Weighted clusters for the transverse-field Ising antiferromagnet on the J₁–J₂ triangular lattice, J = (1, 1), h = 3

Spins 1/2 with Pauli matrices X, Y, Z sit on the infinite J₁–J₂ triangular lattice. Its 2D cell has one site (A), and A(1,0) is A shifted by (1,0) cells. Each cell's six bonds form two symmetry classes:
class 1, J₁ = 1: A–A(1,0), A–A(0,1), A–A(1,−1) (first neighbours, making a connected net)
class 2, J₂ = 1: A–A(1,1), A–A(2,−1), A–A(1,−2) (second neighbours, making separate nets)
H = Σ J ZᵢZⱼ − h Σ Xᵢ counts each bond once, with h = 3. Bound the ground-state energy per site, e.

Bounds are rounded outwards (lower ones down, upper ones up), and a tiny safety margin can shift even round values. Unless stated otherwise, gaps and percentages come from the printed numbers.

Let z₁, z₂ be the means of ⟨ZZ⟩ over each class and x that of ⟨X⟩ over the sites. Then e = 3z₁ + 3z₂ − 3x. A site's X term anticommutes with its half of its bonds, of norm 6. Their squares add, so e ≥ −√(3² + 6²) ≥ −6.7083.

Any state bounds e from above. These repeat a unit along the given cell vectors, perhaps with commuting or disjoint gates on top, so that interval arithmetic can evaluate them on the infinite lattice.
optimized unit | repeated by | e ≤
two unentangled spins | (1,0) (1,−2) | −3.125 + 10⁻⁶
two spins with 12 commuting gates exp(−iθSᶻSᶻ), one a bond, in local axes | (1,0) (1,−2) | −3.2757
one 16-site cluster | (4,−4) (1,3) | −3.2111
one 16-site cluster joined by four 4-site gates | (3,2) (2,−4) | −3.2715

For Anderson's cluster bound, spread one cell's total couplings, 3 for z₁, 3 for z₂ and −3 for x, over the matching terms in a cluster, to make an operator W. Averaged over its symmetry copies, ⟨W⟩ = e in the ground state, so e ≥ λ for its lowest eigenvalue λ. The weights can be tuned, and other terms added with weights that cancel over equivalent places, since neither changes that average. These are six of 50 clusters tried with tuned weights, each the best trade-off of bound and simplicity in its size range, except II, picked as a weaker contrast:
I, A with four of its twelve neighbours: A, A(−1,0), A(0,−1), A(−1,1), A(1,0)
II, a class-2 triangle with three of its 22 neighbours: A, A(1,1), A(−1,2), A(1,0), A(−1,1), A(0,2)
III, A with six of its twelve neighbours: A, A(1,0), A(−1,0), A(0,1), A(0,−1), A(1,−1), A(−1,1)
IV, a triangle with six of its 19 neighbours: A, A(1,0), A(0,−1), A(1,−1), A(−1,1), A(−1,0), A(0,1), A(2,0), A(0,−2)
V, a tetrahedron with six of its 21 neighbours: A, A(1,0), A(0,−1), A(−1,1), A(−1,0), A(0,1), A(1,−1), A(−2,0), A(0,2), A(2,−2)
VI, A with its twelve neighbours: A, A(1,0), A(−1,0), A(0,1), A(0,−1), A(1,−1), A(−1,1), A(1,1), A(−1,−1), A(2,−1), A(−2,1), A(1,−2), A(−1,2)

The table has certified lower bounds on e, with the number of free weights in brackets. The gap is from a row's best bound to the best trial state's energy, relative to that energy's magnitude, 3.2757.
cluster | sites | bonds by class | equal weights | tuned weights | added pair terms | added three-site terms | gap | seconds
I | 5 | 6+3 | −3.8911 | −3.7607 (7) | −3.6612 (15) | −3.6546 (35) | 12% | 0.1
II | 6 | 6+6 | −3.9340 | none free | none free | none free | 20% | <0.1
III | 7 | 12+6 | −3.7270 | −3.6805 (2) | −3.6346 (4) | −3.6242 (11) | 11% | 0.2
IV | 9 | 14+10 | −3.6459 | −3.5626 (17) | −3.5177 (50) | not run | 7.4% | 2
V | 10 | 15+12 | −3.6234 | −3.5329 (8) | −3.5129 (21) | −3.5084 (94) | 7.1% | 26
VI | 13 | 24+18 | −3.5923 | −3.4674 (6) | −3.4456 (17) | not run | 5.2% | 9
On VI, tuned weights close 39% of the gap from −3.5923 and added pair terms 6.9%. The 5 sites of I beat the 6 of II by 0.2794.

Number the sites of VI from 1 to 13. Each row's terms share its weight evenly.
for | terms | equal weight | mean in a ground state of that W | tuned weight
z₁ | 1–2, 1–3, 1–4, 1–5, 1–6, 1–7 | 0.75 | −0.063 | 1.7
z₁ | 2–4, 2–6, 3–5, 3–7, 4–7, 5–6 | 0.75 | −0.174 | 0.4
z₁ | 2–8, 2–10, 3–9, 3–11, 4–8, 4–13, 5–9, 5–12, 6–10, 6–12, 7–11, 7–13 | 1.5 | −0.150 | 0.9
z₂ | 1–8, 1–9, 1–10, 1–11, 1–12, 1–13 | 1 | −0.132 | 2
z₂ | 2–5, 2–7, 3–4, 3–6, 4–6, 5–7 | 1 | −0.226 | 0.4
z₂ | 8–10, 8–13, 9–11, 9–12, 10–12, 11–13 | 1 | −0.271 | 0.6
x | 1 | −3/13 | 0.875 | −1.6
x | 2, 3, 4, 5, 6, 7 | −18/13 | 0.845 | −0.7
x | 8, 9, 10, 11, 12, 13 | −18/13 | 0.858 | −0.7
Equal weights let z₂ be −0.271 on 8–10 but −0.132 on the equivalent 1–8. Tuning gives these two terms the weights 0.10 and 0.33, and both means become −0.170 in a mixture of the tuned W's lowest states. With these rounded weights, interval Cholesky factorization proves W ≥ −3.4685, so e ≥ −3.4685. The table's −3.4674 comes from a separate certificate, with the weights tuned to seven decimals.

That optimum still tells apart operators that the lattice makes equivalent. Added terms equalize the sets (a), (b) and (c) in turn, each the best of up to four tried, using five of the eleven further free weights.
set | added terms | mean just before its turn | weight
(a) | Y₁Y₈, Y₁Y₁₀, Y₁Y₁₂, Y₁Y₉, Y₁Y₁₁, Y₁Y₁₃ | 0.131 | −0.16
(a) | Y₃Y₄, Y₃Y₆, Y₄Y₆, Y₂Y₅, Y₂Y₇, Y₅Y₇ | 0.134 | −0.06
(a) | Y₈Y₁₀, Y₉Y₁₂, Y₉Y₁₁, Y₁₁Y₁₃, Y₁₀Y₁₂, Y₈Y₁₃ | 0.157 | 0.22
(b) | Y₁Y₂, Y₁Y₄, Y₁Y₆, Y₁Y₃, Y₁Y₅, Y₁Y₇ | 0.109 | −0.06
(b) | Y₃Y₅, Y₃Y₇, Y₂Y₄, Y₅Y₆, Y₂Y₆, Y₄Y₇ | 0.073 | −0.33
(b) | Y₂Y₈, Y₂Y₁₀, Y₄Y₈, Y₅Y₁₂, Y₆Y₁₀, Y₇Y₁₃, Y₃Y₉, Y₅Y₉, Y₃Y₁₁, Y₇Y₁₁, Y₆Y₁₂, Y₄Y₁₃ | 0.117 | 0.39
(c) | Y₂Y₃, Y₄Y₅, Y₆Y₇ | −0.093 | 0.15
(c) | Y₃Y₁₂, Y₃Y₁₃, Y₄Y₁₀, Y₅Y₁₀, Y₆Y₈, Y₇Y₈, Y₆Y₉, Y₇Y₉, Y₄Y₁₁, Y₅Y₁₁, Y₂Y₁₂, Y₂Y₁₃ | −0.158 | −0.15
The nine earlier weights are now 1.69, −0.05, 1.36, 2.04, 0.33, 0.63, −1.74, −0.69, −0.57. With this rounding, W ≥ −3.4538, so e ≥ −3.4538, a gain of 0.0147. With unrounded weights, the three steps bring 18%, 48% and 34% of the gain. The table's −3.4456 comes from a separate certificate, with all 17 free weights tuned to seven decimals.

The best lower bound is the table's entry for VI with added pair terms, whose certificate isn't printed. So −3.4456 ≤ e ≤ −3.2757, which is 0.1507 to 0.3206 below the unentangled state's −3.125. Diagonalizing 16 sites with periods (4,−4) (1,3) gives an uncertified −3.2910.
uncertified mean | optimum of cluster VI | best trial state | difference × coefficient in e
z₁ | −0.1079 | −0.0606 | 0.1419
z₂ | −0.1675 | −0.0834 | 0.2523
x | 0.8732 | 0.9479 | −0.2241
The last column adds up to 0.1701, which differs from cluster VI's gap of 0.1699 owing to rounding.

Retuning cluster V, without added terms, at other values of h gives these bounds, beside its uncertified means:
h | e ≥ | z₁ | z₂ | x
0 | −2.0001 | −0.33 | −0.33 | 0.00
1 | −2.1430 | −0.30 | −0.31 | 0.33
2 | −2.7130 | −0.18 | −0.22 | 0.75
4 | −4.4314 | −0.11 | −0.14 | 0.92
5 | −5.3657 | −0.10 | −0.12 | 0.95
7 | −7.2831 | −0.08 | −0.09 | 0.97
Used as a trial state at another h, the original ground state has energy e + (−x)(h − 3), which can't be below that row's bound. Since e ≤ −3.2757, h = 1 gives x ≥ (−2.1430 + 3.2757)/2 ≥ 0.566.